Testing twelve moments of four fermion modes

The c are fermion operators, and n = c†c. Does any state have these means?
  (a) ⟨n₁⟩ = 0.55, ⟨n₃⟩ = 0.9, ⟨n₄⟩ = 0.05, ⟨n₁n₃⟩ = 0.4, ⟨n₁n₄⟩ = 0.05, ⟨n₂n₃⟩ = 0.35, ⟨n₂n₄⟩ = 0.05, ⟨n₃n₄⟩ = 0.05, ⟨c†₁c₃⟩ = 0.45, ⟨n₁c†₂c₄⟩ = −0.2, ⟨n₃c†₁c₄⟩ = 0.1, ⟨c†₁c†₄c₃c₂⟩ = −0.25
  (b) ⟨n₁⟩ = 0.1, ⟨n₃⟩ = 0.7, ⟨n₄⟩ = 0.85, ⟨n₁n₃⟩ = 0.05, ⟨n₁n₄⟩ = 0, ⟨n₂n₃⟩ = 0.05, ⟨n₂n₄⟩ = 0.05, ⟨n₃n₄⟩ = 0.6, ⟨c†₁c₃⟩ = −0.15, ⟨n₁c†₂c₄⟩ = −0.1, ⟨n₃c†₁c₄⟩ = −0.2, ⟨c†₁c†₄c₃c₂⟩ = 0.1
  (c) ⟨n₁⟩ = 0.7, ⟨n₃⟩ = 0.36, ⟨n₄⟩ = 0.26, ⟨n₁n₃⟩ = 0.36, ⟨n₁n₄⟩ = 0, ⟨n₂n₃⟩ = 0.24, ⟨n₂n₄⟩ = 0.2, ⟨n₃n₄⟩ = 0.16, ⟨c†₁c₃⟩ = 0.04, ⟨n₁c†₂c₄⟩ = −0.2, ⟨n₃c†₁c₄⟩ = −0.16, ⟨c†₁c†₄c₃c₂⟩ = −0.2
  (d) ⟨n₁⟩ = 0.7, ⟨n₃⟩ = 0.3, ⟨n₄⟩ = 0.7, ⟨n₁n₃⟩ = 0.05, ⟨n₁n₄⟩ = 0.45, ⟨n₂n₃⟩ = 0.05, ⟨n₂n₄⟩ = 0.05, ⟨n₃n₄⟩ = 0.2, ⟨c†₁c₃⟩ = 0.4, ⟨n₁c†₂c₄⟩ = −0.2, ⟨n₃c†₁c₄⟩ = −0.4, ⟨c†₁c†₄c₃c₂⟩ = 0.25

(a) For A = x₁·n₁c₃ + x₂·c†₁c₄c₃ + x₃·n₃c₁ + x₄·c†₄c₃c₂ with real x, every state has ⟨A†A + AA†⟩ = xᵀMx ≥ 0 (the T2 condition). Here Mᵢⱼ is the real part of ⟨Oᵢ†Oⱼ + OⱼOᵢ†⟩, for the operators O in A. The given means are real, so the adjoint of each operator has the same mean:
  M₁₁ = ⟨n₁⟩; M₁₂ = ⟨n₃c†₁c₄⟩; M₁₃ = −⟨c†₁c₃⟩; M₁₄ = −⟨n₁c†₂c₄⟩
  M₂₂ = ⟨n₁⟩ − ⟨n₁n₃⟩ − ⟨n₁n₄⟩ + ⟨n₃n₄⟩; M₂₃ = 0; M₂₄ = 0
  M₃₃ = ⟨n₃⟩; M₃₄ = −⟨c†₁c†₄c₃c₂⟩
  M₄₄ = ⟨n₄⟩ + ⟨n₂n₃⟩ − ⟨n₂n₄⟩ − ⟨n₃n₄⟩
With the given numbers, M = [[0.55, 0.1, −0.45, 0.2], [0.1, 0.15, 0, 0], [−0.45, 0, 0.9, 0.25], [0.2, 0, 0.25, 0.3]]. No principal 2 × 2 minor is negative. Completing squares,
  20xᵀMx = (1/3)(2x₁ + 3x₂)² + (1/6)(4x₁ + 5x₃ + 6x₄)² + (1/63)(21x₁ − 37x₃)² − (995/126)x₃².

The squared forms are independent, so a negative coefficient makes xᵀMx negative for some x, and no state has these means. For example, A = n₁c₃ + n₃c₁ − c†₄c₃c₂ demands ⟨n₁⟩ + ⟨n₃⟩ + ⟨n₄⟩ − 2⟨c†₁c₃⟩ + ⟨n₂n₃⟩ − ⟨n₂n₄⟩ − ⟨n₃n₄⟩ + 2⟨n₁c†₂c₄⟩ + 2⟨c†₁c†₄c₃c₂⟩ ≥ 0, but 0.55 + 0.9 + 0.05 − 2·0.45 + 0.35 − 0.05 − 0.05 + 2·(−0.2) + 2·(−0.25) = −0.05.

(b) With the given numbers, M = [[0.1, −0.2, 0.15, 0.1], [−0.2, 0.65, 0, 0], [0.15, 0, 0.7, −0.1], [0.1, 0, −0.1, 0.25]]. Completing squares,
  20xᵀMx = (1/13)(−4x₁ + 13x₂)² + (1/5)(2x₁ − 2x₃ + 5x₄)² + (1/330)(19x₁ + 66x₃)² − (965/858)x₁².

No state has these means: A = 3n₁c₃ − n₃c₁ + c†₁c₄c₃ − c†₄c₃c₂ demands 10⟨n₁⟩ + ⟨n₃⟩ + ⟨n₄⟩ + 6⟨c†₁c₃⟩ − ⟨n₁n₃⟩ − ⟨n₁n₄⟩ + ⟨n₂n₃⟩ − ⟨n₂n₄⟩ + 6⟨n₁c†₂c₄⟩ + 6⟨n₃c†₁c₄⟩ − 2⟨c†₁c†₄c₃c₂⟩ ≥ 0, but 10·0.1 + 0.7 + 0.85 + 6·(−0.15) − 0.05 + 0.05 − 0.05 + 6·(−0.1) + 6·(−0.2) − 2·0.1 = −0.4.

(c) With the given numbers, M = [[0.7, −0.16, −0.04, 0.2], [−0.16, 0.5, 0, 0], [−0.04, 0, 0.36, 0.2], [0.2, 0, 0.2, 0.14]]. Completing squares,
  50xᵀMx = (1/25)(−8x₁ + 25x₂)² + (1/7)(10x₁ + 10x₃ + 7x₄)² + (2/91)(−57x₁ + 13x₃)² − (17307/325)x₁².

No state has these means: A = n₁c₃ + n₃c₁ − 2c†₄c₃c₂ demands ⟨n₁⟩ + ⟨n₃⟩ + 4⟨n₄⟩ − 2⟨c†₁c₃⟩ + 4⟨n₂n₃⟩ − 4⟨n₂n₄⟩ − 4⟨n₃n₄⟩ + 4⟨n₁c†₂c₄⟩ + 4⟨c†₁c†₄c₃c₂⟩ ≥ 0, but 0.7 + 0.36 + 4·0.26 − 2·0.04 + 4·0.24 − 4·0.2 − 4·0.16 + 4·(−0.2) + 4·(−0.2) = −0.06.

(d) With the given numbers, M = [[0.7, −0.4, −0.4, 0.2], [−0.4, 0.4, 0, 0], [−0.4, 0, 0.3, −0.25], [0.2, 0, −0.25, 0.5]]. Completing squares,
  20xᵀMx = 8(−x₁ + x₂)² + (2/3)(3x₁ − 4x₃ + 2x₄)² + (1/66)(x₃ + 22x₄)² − (103/22)x₃².

No state has these means: A = n₁c₃ + n₃c₁ + c†₁c₄c₃ demands 2⟨n₁⟩ + ⟨n₃⟩ − 2⟨c†₁c₃⟩ − ⟨n₁n₃⟩ − ⟨n₁n₄⟩ + ⟨n₃n₄⟩ + 2⟨n₃c†₁c₄⟩ ≥ 0, but 2·0.7 + 0.3 − 2·0.4 − 0.05 − 0.45 + 0.2 + 2·(−0.4) = −0.2.